How much charge puts FN¹⁵⁺'s 2pπ level at −18?

An electron in ℝ³ has H = −½Δ − λ(9/r_A + 7/r_B) in atomic units, with A and B fixed 0.25 apart. 2pπ is the lowest level with axial angular momentum 1. We enclose the coupling λ at which its energy is −18.

Bounds are rounded outwards (lower ones down, upper ones up), and the denominator ⟨P·WP⟩ is rounded down. Gaps come from the printed bounds.

Put ξ = (r_A+r_B)/0.25, η = (r_B−r_A)/0.25 and ψ = (x+iy)e^(−0.75ξ)P(ξ,η), with AB along z. Times 2r_Ar_B, the equation becomes LP = λWP, with W = 4ξ + 0.5η ≥ 3.5 and
LP = −(ξ²−1)(P_ξξ − 1.5P_ξ) − 4ξ(P_ξ − 0.75P) − (1−η²)(P_ηη − 0.5625P) + 4ηP_η.
L is symmetric for the weight [(ξ²−1)(1−η²)]e^(−1.5ξ), under which ξ and η are independent, with ⟨ξ⟩ = 13/5, ⟨ξ²⟩ = 119/15, ⟨ξ³⟩ = 1277/45, ⟨ξ⁴⟩ = 5309/45, ⟨η²⟩ = 1/5, ⟨η⁴⟩ = 3/35, ⟨η⁶⟩ = 1/21 and ⟨η⁸⟩ = 1/33.

λ is the lowest eigenvalue of this problem, and Temple's bound needs a floor ρ under the second. The values of 1/λ are the eigenvalues of the attraction relative to −½Δ + 18. For one charge Z they are (1/6)Z times 1/2 (once), 1/3, 1/4, …, from hydrogen's levels at m = 1. By Weyl's inequality, the sum's second is at most A's second plus B's first. So 1/λ₂ ≤ (3/2)(1/3) + (7/6)(1/2), and ρ = 12/13 will do. Adding the two top ones already gives λ ≥ 3/4.

L acts as
L(1) = 0.5625 + 3ξ − 0.5625η²,
L(η) = 4.5625η + 3ξη − 0.5625η³,
L(ξ) = −1.5 − 3.4375ξ + 4.5ξ² − 0.5625ξη²,
L(η²) = −2 + 10.5625η² + 3ξη² − 0.5625η⁴,
so P = 32 + ξ + 3η + 2η² has LP = 12.5 + 92.5625ξ + 13.6875η + 4.5ξ² + 9ξη + 3.125η² + 5.4375ξη² − 1.6875η³ − 1.125η⁴ and WP = 128ξ + 16η + 4ξ² + 12.5ξη + 1.5η² + 8ξη² + η³.
Then ⟨P·LP⟩/⟨P·WP⟩ ≈ 10395.74/13129.23, the mean, is between 0.7918 and 0.79181, so λ ≤ 0.79181. The residual f = LP − 0.79WP is
12.5 − 8.5575ξ + 1.0475η + 1.34ξ² − 0.875ξη + 1.94η² − 0.8825ξη² − 2.4775η³ − 1.125η⁴.
Averaged over η, f² is about 163.76 − 223.53ξ + 110.75ξ² − 23.407ξ³ + 1.7956ξ⁴, and its exact coefficients give ⟨f²⟩ ≤ 8.81. The variance is at most ⟨f²/W⟩/⟨P·WP⟩, and W ≥ 3.5 puts that under 8.81/(3.5×13129.23) ≤ 0.000192. Temple's bound, mean − variance/(ρ − mean), is λ ≥ 0.7918 − 0.000192/(12/13 − 0.79181) ≥ 0.7903.

Goerisch's device recovers what W ≥ 3.5 wastes: for any polynomial w, ⟨f²/W⟩ ≤ 2⟨fw⟩ − ⟨Ww²⟩ + ⟨(f−Ww)²⟩/3.5. From 2.52 at w = 0, the best w of degrees (0,1) in ξ and η gives 2.18 (λ ≥ 0.79053), (1,2) gives 1.61 (λ ≥ 0.79086), (1,4) gives 1.60 (λ ≥ 0.79087), (2,6) gives 0.983 (λ ≥ 0.79122) and (4,8) gives 0.772 (λ ≥ 0.79135).

At w = 0, dropping any term but the 32 from 32 + ξ + 3η + 2η² leaves [0.7846, 0.7926] without 3η, [0.7858, 0.7924] without ξ and [0.7872, 0.7920] without 2η².

Lehmann's method maximizes Temple's bound over all P of given degrees in ξ and η, still with ρ = 12/13. The small w has the same degrees as P, and the large w, which the gap refers to, one more in ξ and two more in η. Each row raises whichever degree turns out to help more.
degrees | λ ≥ (small w) | λ ≥ (large w) | λ ≤ | gap/λ | time
(0,0) | 0.7778 | 0.7861 | 0.7933 | 0.91% | 1 ms
(1,0) | 0.7825 | 0.7886 | 0.7927 | 0.52% | 2 ms
(1,1) | 0.7878 | 0.7901 | 0.7920 | 0.24% | 4 ms
(1,2) | 0.79097 | 0.79131 | 0.79178 | 0.059% | 7 ms
(2,2) | 0.79155 | 0.79163 | 0.79174 | 0.014% | 20 ms
(3,2) | 0.791675 | 0.791700 | 0.791734 | 0.0043% | 30 ms
(4,2) | 0.791704 | 0.791718 | 0.791733 | 0.0019% | 40 ms
(4,3) | 0.7917189 | 0.7917237 | 0.7917319 | 0.0010% | 70 ms
(5,3) | 0.7917271 | 0.7917288 | 0.7917317 | 0.00037% | 0.1 s

By scaling, charges 9 and 7 at the distance 0.25λ have the energy (−18)/λ². By the virial theorem, distance times energy falls as they part, so FN¹⁵⁺ at 0.25 has 2pπ below (−18)/0.791732 ≤ −22.73.